Testing the harmonic approximation for a quartic single well

A particle on the line has H = −d²/dx² + V with V = x⁴ − 4x (ħ²/2m = 1). E₀ is its lowest energy. Let C be the estimate of E₀ from the harmonic approximation at the minimum of V. Prove or refute the claim E₀ ≥ C.

Bounds are rounded outwards (lower ones down, upper ones up), and in the proof C is rounded towards E₀. Gaps and percentages come from the rounded numbers as printed.

V has its least value −3 at x = 1, where its second derivative in x is 12. So C = −3 + √6 > −0.551.

Take ψ = φ = e^(−(x − 3/4)²), so that ψ′/φ = 3/2 − 2x. Averaging over the normalized φ², x is Gaussian with mean 3/4 and variance 1/4, so ⟨x⟩ = 3/4, ⟨x²⟩ = 13/16 and ⟨x⁴⟩ = 345/256. Then
  kinetic = ⟨4x² − 6x + 9/4⟩ = 13/4 − 9/2 + 9/4 = 1
  potential = ⟨x⁴ − 4x⟩ = 345/256 − 3 = −423/256
and E₀ ≤ 1 − 423/256 = −167/256 < −0.652. That is less than C, so the claim is false.

A valid lower bound. For real W(x), integrating ‖ψ′ + Wψ‖² by parts gives H = A†A + U, with A = d/dx + W and U = V + W′ − W². As A†A ≥ 0, E₀ ≥ inf U, and a number lies under U if the difference can be written with no negative term. With W = kx² + bx + a, U = (1 − k²)x⁴ − 2bkx³ − (2ak + b²)x² + (−2ab + 2k − 4)x + b − a², and inf U is largest near a = −1.25, b = 0.830 and k = 0.762. For W = 3x²/4 + 5x/6 − 5/4,
  W′ = 3x/2 + 5/6 and W² = 9x⁴/16 + 5x³/4 − 85x²/72 − 25x/12 + 25/16
  U = 7x⁴/16 − 5x³/4 + 85x²/72 − 5x/12 − 35/48
  U + 953/1200 = (x − 6/5)²[(7/16)(x − 8/35)² + 29/2100] + (61/1800)(x − 3/5)² ≥ 0
so E₀ ≥ −953/1200 > −0.795.

So −0.795 ≤ E₀ ≤ −0.652, a gap of 6.2% of the zero-point energy (2.29). Numerically (uncertified) E₀ ≈ −0.7135. On the same scale the lower bound misses it by 3.6%, and the upper by 2.7%. C ≈ −0.5505 lies above the numerical E₀ by 7.1% of that scale.